13 spin-polarized electrons on Haldane's sphere at 2l = 36 with Coulomb repulsion

N = 13 spin-polarized electrons share the 37 orbitals of one Landau level on a sphere, a finite shell with l = 18. That is the value 2l = 3 N − 3 of Laughlin's ν = 1/3 state. With n_m the number of pairs of angular momentum 2l − m (m odd), and Haldane's pseudopotentials V_m as coefficients,
H = 0.4577 n₁ + 0.2901 n₃ + 0.2318 n₅ + 0.2003 n₇ + 0.18 n₉ + 0.1659 n₁₁ + 0.1554 n₁₃ + 0.1473 n₁₅ + 0.1409 n₁₇ + 0.1358 n₁₉ + 0.1317 n₂₁ + 0.1284 n₂₃ + 0.1258 n₂₅ + 0.1237 n₂₇ + 0.122 n₂₉ + 0.1208 n₃₁ + 0.12 n₃₃ + 0.1196 n₃₅.
These are the rounded values for 1/r (in units of e²/εℓ) in the n = 0 Landau level, with r the chord in magnetic lengths ℓ and radius √18. There is no neutralizing background. Bound the ground-state energy E.

Bounds are rounded outwards (lower ones down, upper ones up), and the certificate's constant down. Gaps come from the printed numbers, and the shares of the excess are rounded to sum to 100%.

The 18 numbers n_m ≥ 0 sum to 78. Spread evenly over the pair states they give 16.133, the mean energy of all 3.6×10⁹ states. The occupations 1000000111110000000000011111100000001 of the L_z orbitals give E ≤ 14.931. An unrestricted determinant (0.3 s) gives E ≤ 14.699. Gaps to the best upper bound are given as shares of the 1.434 gained below that mean.

Minimizing ⟨H⟩ over mean n_m, under conditions that every state obeys, bounds E from below. The rank-k density multipole has the square G_k = 13 + 2 Σ R_k(m) n_m ≥ 0, where the 6j symbol in R_k(m) = 37(−1)^m{18 18 36−m; 18 18 k} makes it a polynomial in x = (36 − m)(37 − m)/684 − 1: R₁ = x, R₂ = (684 x² + x − 228)/455.
With G₁ alone, the minimum 12.747 has n₁₁ ≈ 59.69 and n₁₃ = 897/49, where R₁ ≈ −0.050, −0.193 and G₁ = 0. Dually, with rounded multipliers, every V_m ≥ 0.1695 + 0.0733 R₁, and Σ R_k n_m ≥ −6.5, so E ≥ 78·0.1695 − 6.5·0.0733 ≥ 12.744.
With G₁ and G₂ alone, the minimum 13.640 has n₇ ≈ 36.42, n₉ ≈ 22.73 and n₃₅ ≈ 18.85, where R₂ ≈ −0.389, −0.484, 0.991 and G₁ = G₂ = 0. Dually, again with rounded multipliers, every V_m ≥ 0.1862 + 0.1018 R₁ + 0.0351 R₂, so E ≥ 78·0.1862 − 6.5·0.1369 ≥ 13.633.
With G₁, …, G₃ alone, the minimum 14.087 has n₅ ≈ 29.81, n₇ ≈ 11.83, n₁₉ ≈ 4.78 and n₂₁ ≈ 31.58, where R₃ ≈ −0.450, −0.362, 0.409, 0.293 and G₁ = G₂ = G₃ = 0.
With G₁, …, G₄ alone, the minimum 14.212 has n₃ ≈ 3.50, n₅ ≈ 31.01, n₁₅ ≈ 6.32, n₁₇ ≈ 29.70 and n₃₅ ≈ 7.48, where R₄ ≈ −0.435, −0.218, 0.035, −0.191, 0.971 and G₁ = G₂ = G₃ = G₄ = 0.
Each row gives the bound, and the multipole that its minimum violates most, both from unrounded n_m.
conditions | E ≥ | gap | worst multipole | time
G_k, k ≤ 1 | 12.747 | 136% | G₂ = −63 | <1 ms
G_k, k ≤ 2 | 13.640 | 74% | G₃ = −58 | 2 ms
G_k, k ≤ 3 | 14.087 | 43% | G₄ = −28 | 3 ms
G_k, k ≤ 4 | 14.212 | 34% | G₁₇ = −21 | 3 ms
G_k, k ≤ 5 | 14.229 | 33% | G₈ = −16 | 4 ms
G_k, k ≤ 6 | 14.229 | 33% | G₈ = −16 | 5 ms
G_k, k ≤ 8 | 14.231 | 33% | G₉ = −9.6 | 6 ms
G_k, k ≤ 10 | 14.232 | 33% | G₁₆ = −10 | 9 ms
G_k, k ≤ 12 | 14.232 | 33% | G₁₆ = −10 | 10 ms
G_k, k ≤ 16 | 14.232 | 33% | G₁₇ = −4.4 | 30 ms
G_k, k ≤ 20 | 14.236 | 32% | G₂₉ = −1.6 | 70 ms
G_k, k ≤ 28 | 14.236 | 32% | G₂₉ = −1.6 | 0.2 s
G_k, k ≤ 36 | 14.236 | 32% | all ≥ 0 | 0.2 s
Onsager's choice, subtracting the potential's own multipole expansion, gives 11.626 (gap 214%).

A rounded certificate for the full linear program subtracts
0.073 G₁ + 0.0442 G₂ + 0.022 G₃ + 0.0081 G₄ + 0.0016 G₅ + 0.0006 G₁₆ + 0.0011 G₁₇ + 0.0012 G₁₈ + 0.0009 G₁₉ + 0.0002 G₂₉
from H, leaving the constant −1.98770 and pair energies ≥ 0.20794. So E ≥ 78·0.20794 − 1.98770 ≥ 14.231. The best trial state's excess of 0.468 over that sits, by unrounded values, in n₁ (33%), G₂ (19%), G₃ (17%), G₁ (11%) and G₄ (10%), with the other 10% in smaller terms. The unrounded certificate, which isn't printed, proves the stronger 14.236.

For cubic O, O†O + OO† has no three-body part, so it constrains the n_m too. Its positivity for O = a†a†a† (T1: 49 blocks up to 6×6, 80 ms) leaves the bound as it is. Adding O = a†a†a (T2: 53 blocks up to 18×18, 0.4 s) gives 14.333 (gap 26%). In all, 14.333 ≤ E ≤ 14.699, with the lower bound from the run with T2, whose own certificate isn't printed.

The mean n_m for m ≤ 19 at each optimum, and the structure factor from all the unrounded n_m (uncertified):
m | x | spread evenly | linear program | + T1, T2 | best trial
1 | 0.84 | 8.32 | 0 | 0.00 | 2.26
3 | 0.64 | 7.85 | 5.43 | 11.39 | 9.28
5 | 0.45 | 7.38 | 25.76 | 11.75 | 11.18
7 | 0.27 | 6.91 | 3.03 | 7.14 | 7.30
9 | 0.11 | 6.44 | 0 | 4.58 | 4.54
11 | −0.05 | 5.97 | 0 | 4.57 | 4.57
13 | −0.19 | 5.50 | 2.67 | 5.56 | 5.78
15 | −0.32 | 5.04 | 15.52 | 6.21 | 6.54
17 | −0.44 | 4.57 | 8.28 | 6.01 | 6.19
19 | −0.55 | 4.10 | 7.31 | 5.06 | 5.02
G_k/13 for k = 1, …, 12, linear program: 0, 0, 0, 0, 0, 3.82, 1.64, 0, 0.21, 0.98, 0.71, 1.69.
+ T1, T2: 0.00, 0.02, 0.07, 0.22, 0.73, 1.87, 1.41, 1.16, 1.04, 0.95, 0.87, 0.78.
Best trial: 0.05, 0.15, 0.29, 0.42, 0.63, 1.74, 1.15, 0.89, 0.87, 0.90, 0.86, 0.82.

Adding ⟨H⟩ ≤ 14.699 and extremizing each quantity proves that every ground state has ⟨n₁⟩ ≤ 4.19, 1.46 ≤ ⟨n₃⟩ ≤ 18.42, 2.91 ≤ ⟨G₆⟩ ≤ 39.43 and G₁ ≤ 4.92. As L(L + 1) = 342 G₁, its angular momentum is L ≤ 40, out of a possible 156.